Weighted cluster bounds for the Hubbard model on a two-dimensional net with 8-rings and two sites per cell at n = 1

Spin-½ electrons move on an infinite two-dimensional lattice with sites A and B in each cell. Each cell's bonds, with the far end's cell offset in brackets, are of two types:
  α: A–B
  β: A–A(0,1), B–B(1,1)
Each site has three bonds.

  H = −Σ_bonds t T_ij + Σ_sites (U/2) q_i²,

with T_ij = Σ_σ (c†_iσ c_jσ + h.c.) and q_i = n_i − 1. Here t = 1 and U = 10. There is n = 1 electron per site, and e is the ground-state energy per site. How well do clusters of 2 to 8 sites, and stars, bound e from below?

Bounds are rounded outwards (lower ones down, upper ones up), and levels are rounded down unless marked “about”; a tiny safety margin can shift even round values. Unless stated otherwise, gaps and percentages come from the printed numbers.

Single bonds. Sharing each site's terms equally among its bonds writes H as a sum of two-site operators h.
  α, 1 per cell: h = −T_12 + (5/3)(q_1² + q_2²). Its covalent and even ionic singlets form [[0, −2], [−2, 10/3]]. With N = 0 to 4 electrons the lowest levels are 10/3, 2/3, 5/3 − (1/3)√61 ≥ −0.9368, 2/3 and 10/3.
  β, 2 per cell: the same h as α.
The minima add, so e ≥ [−0.9368 + 2 × (−0.9368)]/2 = −1.4052.

Stars. Give each site its own terms and half of each of its bonds. Its neighbours then enter through a single orbital 2, with hopping ½√(Σt²).
  Σt² = 3 × 1², so h = −√0.75 T_12 + 5 q_1², with lowest levels 5, 2.5 − √7 ≥ −0.1458, 2.5 − 0.5√37 ≥ −0.5414, 2.5 − √7 ≥ −0.1458 and 5 for N = 0 to 4.
So e ≥ 2 × (−0.5414)/2 = −0.5414.

Upper bounds come from trial states. Uncorrelated sites, filled at random so as to minimize just the on-site terms, have energy 0. A Hartree–Fock state in a doubled cell (local spins up to 0.47, hardly any net spin) gives e ≤ −0.2940. Separate strips holding 8/9 of the bonds, in matrix-product states of bond dimension 120, give e ≤ −0.3186. A gap is the distance from a lower bound to −0.3186, relative to the energy 0.3186 gained over the uncorrelated sites.

Anderson's clusters. Averaging a ground state over the lattice's symmetries keeps its energy and gives equivalent terms equal means. All sites are equivalent. So if a cluster operator h has the same total coefficient, for each type of term, as one cell of H, then 2e = ⟨h⟩, which is at least the lowest level λ of h over all sectors of particle number and Sᶻ. Particle–hole symmetry makes a chemical potential unnecessary. A cluster's means refer to the lowest state of h, or to a mixture if there are several. The table gives the lower bound on e when each total is shared equally, and when the shares are optimized. Sites are named by position, so B10 is site B of cell (1,0).
row | sites | shape | bonds | largest sector | equal weights | optimized | gap | seconds
(a) | A00 B00 A01 | path | 1α 1β | 9 | −1.0213 | −0.8103 | 154% | <0.1
(b) | A00 B00 A01 B01 | path | 2α 1β | 36 | −1.1597 | −0.7897 | 148% | <0.1
(c) | A00 A01 B01 A02 | star | 1α 2β | 36 | −0.6942 | −0.5001 | 57% | <0.1
(d) | A00 B00 A01 B01 B11 | path | 2α 2β | 100 | −0.8974 | −0.7606 | 139% | 0.1
(e) | A00 B00 A01 B01 A02 | tree | 2α 2β | 100 | −0.7482 | −0.4835 | 52% | 0.1
(f) | A00 B00 A01 B01 A11 B11 | path | 3α 2β | 400 | −0.9880 | −0.7588 | 138% | 0.2
(g) | B00 A10 A11 B11 A12 B22 | tree | 1α 4β | 400 | −0.6898 | −0.4479 | 41% | 0.1
(h) | A00 B00 A01 B01 A11 B11 A12 | path | 3α 3β | 1225 | −0.8522 | −0.7564 | 137% | 1
(i) | A00 B00 A10 A11 B11 A12 B22 | tree | 2α 4β | 1225 | −0.6632 | −0.4398 | 38% | 1
(j) | A00 B00 A01 B01 A11 B11 A12 B12 | 8-ring | 4α 4β | 4900 | −0.7552 | −0.7552 | 137% | 1
(k) | B01 A10 A11 B11 A12 B12 A13 B23 | tree | 2α 5β | 4900 | −0.6271 | −0.4187 | 31% | 9
With equal weights (b), (d), (e), (f), (h) and (j) each lose to some smaller cluster. Optimized, (c) with 4 sites beats every equal-weight row. At equal size, optimized (k) beats (j) despite having fewer bonds.

Number the sites as listed, from 1. Row (a) has bonds α 12, β 13. Its optimized weights round to
  h = −T_12 − 2 T_13 + 7.64 q_1² − 0.04 q_2² + 2.4 q_3².
With 0, 1, 2, … electrons the lowest levels are about 10.00, 1.58, −1.621, −1.620, −1.621, 1.58, 10.00. The proved minimum gives e ≥ −1.6215/2 ≥ −0.8108. A separate certificate, not shown, has less rounded coefficients, and its own minimum over all particle numbers gives −0.8103.

Row (e) has bonds α 12 34, β 13 35. Its optimized weights round to
  h = −0.14 T_12 − 0.86 T_34 − 1.08 T_13 − 0.92 T_35 + 1.4 q_1² − 0.03 q_2² + 7.89 q_3² + 0.31 q_4² + 0.43 q_5².
The levels are about 10.00, 1.74, −0.12, −0.68, −0.967, −0.967, −0.967, −0.68, −0.12, 1.74, 10.00. The proved minimum gives e ≥ −0.9670/2 = −0.4835.

Row (g) has bonds α 34, β 14 23 35 46. Its optimized weights round to
  h = −T_34 − 2(T_14 + T_23 + T_35 + T_46)/4 + 0.8(q_1² + q_2² + q_5² + q_6²)/4 + 9.2(q_3² + q_4²)/2.
The levels are about 10.00, 4.31, 0.16, −0.22, −0.60, −0.74, −0.896, −0.74, −0.60, −0.22, 0.16, 4.31, 10.00. The proved minimum gives e ≥ −0.8957/2 ≥ −0.4479.

Row (i) has bonds α 12 45, β 25 34 46 57. In its certificate, h is the sum over rows of the coefficient times the average of the operators.
operators | equal share | mean at equal shares (uncertified) | optimized coefficient, rounded
T_ij on α bonds, total −1:
  T_12 | 1/2 | 1.07 | −0.06
  T_45 | 1/2 | 0.51 | −0.94
T_ij on β bonds, total −2:
  T_25 | 1/4 | 0.55 | −0.62
  T_34, T_46 | 1/2 | 0.82 | −0.83
  T_57 | 1/4 | 1.02 | −0.55
q_i², total 10:
  q_1² | 1/7 | 0.09 | −0.01
  q_2² | 1/7 | 0.12 | 0.63
  q_3², q_6² | 2/7 | 0.07 | 0.32
  q_4² | 1/7 | 0.16 | 3.86
  q_5² | 1/7 | 0.15 | 4.99
  q_7² | 1/7 | 0.09 | 0.21
The levels are about 10.00, 4.36, 0.52, −0.18, −0.54, −0.76, −0.885, −0.879, −0.885, −0.76, −0.54, −0.18, 0.52, 4.36, 10.00. The proved minimum gives e ≥ −0.8853/2 ≥ −0.4427. A separate certificate with less rounded coefficients gives −0.4398. Equal weights let ⟨T_12⟩ exceed ⟨T_45⟩ by 0.56, and the optimum brings both to about 0.51.

Reweighting (i) gains 0.2234, or 65% of its gap at equal weights. By the unrounded bounds of separate runs, reweighting only q_i² gives 39% of that gain and only T_ij gives 12%.

The gap 0.1212 of (i) splits among the terms of H by the difference of their uncertified means:
term | coefficient per site | mean in the bound | in the best trial state | part of the gap
T_ij on α bonds | −0.5 | 0.507 | 0.501 | 0.003
T_ij on β bonds | −1 | 0.638 | 0.360 | 0.278
q_i² | 5 | 0.090 | 0.058 | −0.160

Result: −0.4187 ≤ e ≤ −0.3186, a gap of 31%. The lower bound comes from row (k), by a separate certificate that is not shown. The best mean-field energy found, −0.2940, is too high by 0.0246 to 0.1247.